Adding strictly correlated dipoles to 11 sites of a triangular lattice

A finite lattice model has any number of dipoles, at most one per site. Along two unit vectors at 60°, the sites are A (0,0), B (2,0), C (1,1), D (0,2), E (7,0), F (7,1), G (8,1), H (6,2), J (7,2), K (5,3), L (6,3):

  A   B         E
     C           F G
    D           H J
               K L

The dipolar pair energy 216/r³ is rounded to w = 216, 42, 27, 12, 2, 2, 1, 1, 1, 1, 1, 1, 1, 1, 1, 0, 0, 0 at squared distances r² = 1, 3, 4, 7, 25, 27, 28, 31, 36, 37, 39, 43, 49, 52, 57, 63, 67, 73. For 0 ≤ x ≤ 0.85 the mean occupations are ρ = A x, B x, C 0.1, D 0.1, E 0.9, F 0.45, G 0.3, H 0.3, J 0.15 + x, K 0.2, L 0.2. A plan is a mixture of configurations (lists of occupied sites) with these means, and V(x) is the least mean repulsion of any plan.

The pair energies are
   B   C   D E   F   G   H   J   K   L
A 27  42  27 1   1   0   1   0   1   0
B    216  27 2   1   1   1   1   2   1
C        216 1   1   1   1   1   1   1
D            1   1   1   1   1   1   1
E              216  42  42  27  12  12
F                  216 216 216  27  42
G                       42 216  12  27
H                          216 216 216
J                               42 216
K                                  216

Lower bounds. For a potential u on the sites, let c be the least of repulsion minus summed u over the 2048 configurations. Averaging over a plan gives V(x) ≥ c + Σ u_i ρ_i(x), a line of slope u_A + u_B + u_J. Each u below is optimal at the stated x, and a configuration that attains c is in brackets.
1. At x = 0, u = (1, 2, 2, 2, 228, 273, 84, 99, 84, 39, 54) has c = 82 − 367 = −285 (AEGL) and Σuρ = 414.55 + 87x, so V ≥ 129.55 + 87x.
2. At x = 0.85, u = (30, 33, 32, 31, 257, 490, 301, 316, 490, 83, 270) has c = 492 − 1300 = −808 (ABEFJ) and Σuρ = 787.3 + 553x, so V ≥ −20.7 + 553x.
3. Lines 1 and 2 cross at x ≈ 0.32, where u = (2, 4, 3, 3, 245, 433, 243, 116, 259, 55, 70) has c = 461 − 939 = −478 (AEFJ) and Σuρ = 587.5 + 265x, so V ≥ 109.5 + 265x.
4. Lines 1 and 3 cross at x ≈ 0.11, where u = (2, 4, 3, 3, 230, 418, 228, 101, 229, 40, 55) has c = 272 − 705 = −433 (AEFL) and Σuρ = 547.75 + 235x, so V ≥ 114.75 + 235x.
5. Lines 2 and 3 cross at x ≈ 0.45, where u = (29, 31, 30, 30, 246, 449, 259, 275, 418, 71, 229) has c = 492 − 1173 = −681 (ABEFJ) and Σuρ = 712.35 + 478x, so V ≥ 31.35 + 478x.
6. Lines 3 and 4 cross at x ≈ 0.18, where u = (2, 4, 3, 3, 230, 418, 100, 244, 244, 55, 70) has c = 272 − 720 = −448 (AEFL) and Σuρ = 560.5 + 250x, so V ≥ 112.5 + 250x.
7. Lines 3 and 5 cross at x ≈ 0.37, where u = (2, 4, 3, 3, 245, 433, 243, 259, 402, 55, 213) has c = 461 − 1082 = −621 (AEFJ) and Σuρ = 680.45 + 408x, so V ≥ 59.45 + 408x.
8. Lines 2 and 5 cross at x ≈ 0.69, where u = (29, 31, 30, 30, 257, 460, 270, 286, 444, 82, 255) has c = 492 − 1221 = −729 (ABEFJ) and Σuρ = 745.1 + 504x, so V ≥ 16.1 + 504x.
9. Lines 5 and 7 cross at x ≈ 0.40, where u = (28, 30, 29, 29, 245, 449, 259, 275, 418, 71, 229) has c = 316 − 995 = −679 (ABFGL) and Σuρ = 711.25 + 476x, so V ≥ 32.25 + 476x.
10. Lines 5 and 8 cross at x ≈ 0.59, where u = (29, 31, 30, 30, 257, 460, 270, 286, 429, 82, 240) has c = 492 − 1206 = −714 (ABEFJ) and Σuρ = 739.85 + 489x, so V ≥ 25.85 + 489x.
11. Lines 2 and 8 cross at x ≈ 0.75, where u = (29, 32, 31, 30, 257, 475, 286, 301, 475, 82, 270) has c = 492 − 1268 = −776 (ABEFJ) and Σuρ = 768.9 + 536x, so V ≥ −7.1 + 536x.
12. Lines 8 and 11 cross at x ≈ 0.73, where u = (29, 32, 31, 30, 272, 475, 286, 301, 460, 82, 270) has c = 492 − 1268 = −776 (ABEFJ) and Σuρ = 780.15 + 521x, so V ≥ 4.15 + 521x.
13. Lines 8 and 12 cross at x ≈ 0.70, where u = (29, 31, 30, 30, 272, 475, 285, 301, 459, 82, 270) has c = 492 − 1266 = −774 (ABEFJ) and Σuρ = 779.6 + 519x, so V ≥ 5.6 + 519x.

Upper bounds. At both ends, and wherever the highest line changes, a plan attains it:
x = 0: 0.2 EFL + 0.2 EGH + 0.15 EF + 0.15 EJ + 0.1 CFK + 0.1 DEH + 0.1 EGK costs 0.2·270 + 0.2·126 + 0.15·216 + 0.15·27 + 0.1·29 + 0.1·44 + 0.1·66 = 129.55.
Lines 1 and 4, x = 14.8/148 = 0.1: 0.3 EGH + 0.2 EFK + 0.1 AEJ + 0.1 BFL + 0.1 DEJ + 0.1 EFL + 0.05 CEF + 0.05 CEJ costs 0.3·126 + 0.2·255 + 0.1·28 + 0.1·44 + 0.1·29 + 0.1·270 + 0.05·218 + 0.05·29 = 138.25.
Lines 4 and 6, x = 2.25/15 = 0.15: 0.3 EGH + 0.15 AEJ + 0.15 EFL + 0.1 DEFK + 0.05 BEJ + 0.05 BFJ + 0.05 BFL + 0.05 CEFK + 0.05 CEJ + 0.05 EFK costs 0.3·126 + 0.15·28 + 0.15·270 + 0.1·258 + 0.05·30 + 0.05·218 + 0.05·44 + 0.05·258 + 0.05·29 + 0.05·255 = 150.
Lines 6 and 3, x = 3/15 = 0.2: 0.2 AEJ + 0.2 EFL + 0.15 EGH + 0.1 BEGH + 0.1 BFJ + 0.1 DEFK + 0.05 CEFK + 0.05 CEGH + 0.05 EJK costs 0.2·28 + 0.2·270 + 0.15·126 + 0.1·130 + 0.1·218 + 0.1·258 + 0.05·258 + 0.05·129 + 0.05·81 = 162.5.
Lines 3 and 7, x = 50.05/143 = 0.35: 0.25 BEGH + 0.15 AEFJ + 0.1 AEJK + 0.1 BFJ + 0.1 CEJK + 0.1 DEFL + 0.1 EFL + 0.05 AEGH + 0.05 AEJ costs 0.25·130 + 0.15·461 + 0.1·83 + 0.1·218 + 0.1·84 + 0.1·273 + 0.1·270 + 0.05·128 + 0.05·28 = 202.25.
Lines 7 and 9, x = 27.2/68 = 0.4: 0.25 BEGH + 0.2 AEFJ + 0.1 AEJK + 0.1 BFJ + 0.1 CEJK + 0.1 DEFL + 0.05 AEGL + 0.05 AEHJ + 0.05 BEFL costs 0.25·130 + 0.2·461 + 0.1·83 + 0.1·218 + 0.1·84 + 0.1·273 + 0.05·82 + 0.05·287 + 0.05·274 = 222.65.
Lines 9 and 5, x = 0.9/2 = 0.45: 0.2 BEGH + 0.15 BEFJ + 0.1 AEFJ + 0.1 AEHJ + 0.1 AEJK + 0.1 CEJK + 0.1 DEFL + 0.05 ABFGL + 0.05 ABFJ + 0.05 AEGL costs 0.2·130 + 0.15·463 + 0.1·461 + 0.1·287 + 0.1·83 + 0.1·84 + 0.1·273 + 0.05·316 + 0.05·246 + 0.05·82 = 246.45.
Lines 5 and 10, x = 5.5/11 = 0.5: 0.2 BEFJ + 0.15 AEHJ + 0.15 BEGH + 0.1 ABFGL + 0.1 AEFJ + 0.1 CEJK + 0.05 ABEGL + 0.05 ADEJK + 0.05 AEJK + 0.05 DEFL costs 0.2·463 + 0.15·287 + 0.15·130 + 0.1·316 + 0.1·461 + 0.1·84 + 0.05·113 + 0.05·113 + 0.05·83 + 0.05·273 = 270.35.
Lines 10 and 8, x = 9.75/15 = 0.65: 0.2 ABEHJ + 0.15 AEGJK + 0.15 BEFJ + 0.1 ABFGL + 0.1 AEFJ + 0.1 BDEHJ + 0.05 ABEFL + 0.05 ABEGL + 0.05 CEFJ + 0.05 CEJK costs 0.2·318 + 0.15·353 + 0.15·463 + 0.1·316 + 0.1·461 + 0.1·319 + 0.05·303 + 0.05·113 + 0.05·462 + 0.05·84 = 343.7.
Lines 8 and 13, x = 10.5/15 = 0.7: 0.3 ABEHJ + 0.2 AEGJK + 0.1 ABFGL + 0.1 BDEFJ + 0.1 BEFJ + 0.1 CEFJ + 0.05 ABEFL + 0.05 ABEJL costs 0.3·318 + 0.2·353 + 0.1·316 + 0.1·493 + 0.1·463 + 0.1·462 + 0.05·303 + 0.05·287 = 368.9.
Lines 13 and 12, x = 1.45/2 = 0.725: 0.3 ABEHJ + 0.15 AEGJK + 0.1 ABFGL + 0.1 BDEFJ + 0.075 ABEFJ + 0.075 BEFJ + 0.05 ABEJL + 0.05 CEFJ + 0.05 CEFJK + 0.025 ABEGL + 0.025 AEGJL costs 0.3·318 + 0.15·353 + 0.1·316 + 0.1·493 + 0.075·492 + 0.075·463 + 0.05·287 + 0.05·462 + 0.05·544 + 0.025·113 + 0.025·541 = 381.875.
Lines 12 and 11, x = 11.25/15 = 0.75: 0.3 ABEHJ + 0.15 AEGJK + 0.1 ABEFJ + 0.1 ABFGL + 0.1 BDEFJ + 0.05 ABEGJL + 0.05 ABEJL + 0.05 BEFJ + 0.05 CEFJ + 0.05 CEFJK costs 0.3·318 + 0.15·353 + 0.1·492 + 0.1·316 + 0.1·493 + 0.05·573 + 0.05·287 + 0.05·463 + 0.05·462 + 0.05·544 = 394.9.
Lines 11 and 2, x = 13.6/17 = 0.8: 0.3 ABEHJ + 0.2 ABEFJ + 0.1 ABEGJL + 0.1 AEGJK + 0.1 BDEFJ + 0.05 ABFGL + 0.05 ABFJL + 0.05 CEFJK + 0.05 CEGJK costs 0.3·318 + 0.2·492 + 0.1·573 + 0.1·353 + 0.1·493 + 0.05·316 + 0.05·505 + 0.05·544 + 0.05·355 = 421.7.
x = 0.85: 0.25 ABEFJ + 0.25 ABEHJ + 0.1 ABEGJL + 0.1 ABFJL + 0.05 ABEGHJ + 0.05 ABEGJK + 0.05 ADEGJK + 0.05 BDEFJ + 0.05 CEFJK + 0.05 CEGJK costs 0.25·492 + 0.25·318 + 0.1·573 + 0.1·505 + 0.05·619 + 0.05·386 + 0.05·384 + 0.05·493 + 0.05·544 + 0.05·355 = 449.35.
Mixing neighbouring plans attains it in between, so V is exact throughout. Its greatest sag below its end-to-end chord is 58.98, and relative to that the largest gap was 63% with 2 lines, 31% with 3 or 4, 4.7% with 5 to 7, 1.6% with 8 or 9, 1.4% with 10, 0.64% with 11 and 0.075% with 12.

At a kink two potentials are optimal, so their difference stops a combination of counts n from fluctuating:
x | slope | in every optimal plan
0.1 | 87 → 235 | 145n(FJ) + 144n(G) + 2n(BEH) + n(ACDKL) = 148, and also n(BE) = 1
0.15 | 235 → 250 | 143n(H) + 15n(JKL) − 128n(G) = 15, and also n(GJKL) = 1
0.2 | 250 → 265 | 143n(G) + 15n(EFJ) − 128n(H) = 30, and also n(EFGJ) = 2
0.35 | 265 → 408 | n(HJL) = 1
0.4 | 408 → 476 | 13n(ABCD) + 8n(FGHJKL) = 29
0.45 | 476 → 478 | n(ABCDE) = 2
0.5 | 478 → 489 | n(EFGHJKL) = 3
0.65 | 489 → 504 | n(JL) = 1
0.7 | 504 → 519 | n(EFGHJL) = 3
0.725 | 519 → 521 | n(BCGJ) = 2
0.75 | 521 → 536 | n(J) − n(E) = 0
0.8 | 536 → 553 | 15n(FGHJ) + n(ABCDK) = 32
For any bias b between 87 and 235, V(x) − bx is least at x = 0.1. The mean total is whole at x = 13/30 and 23/30, with no kink.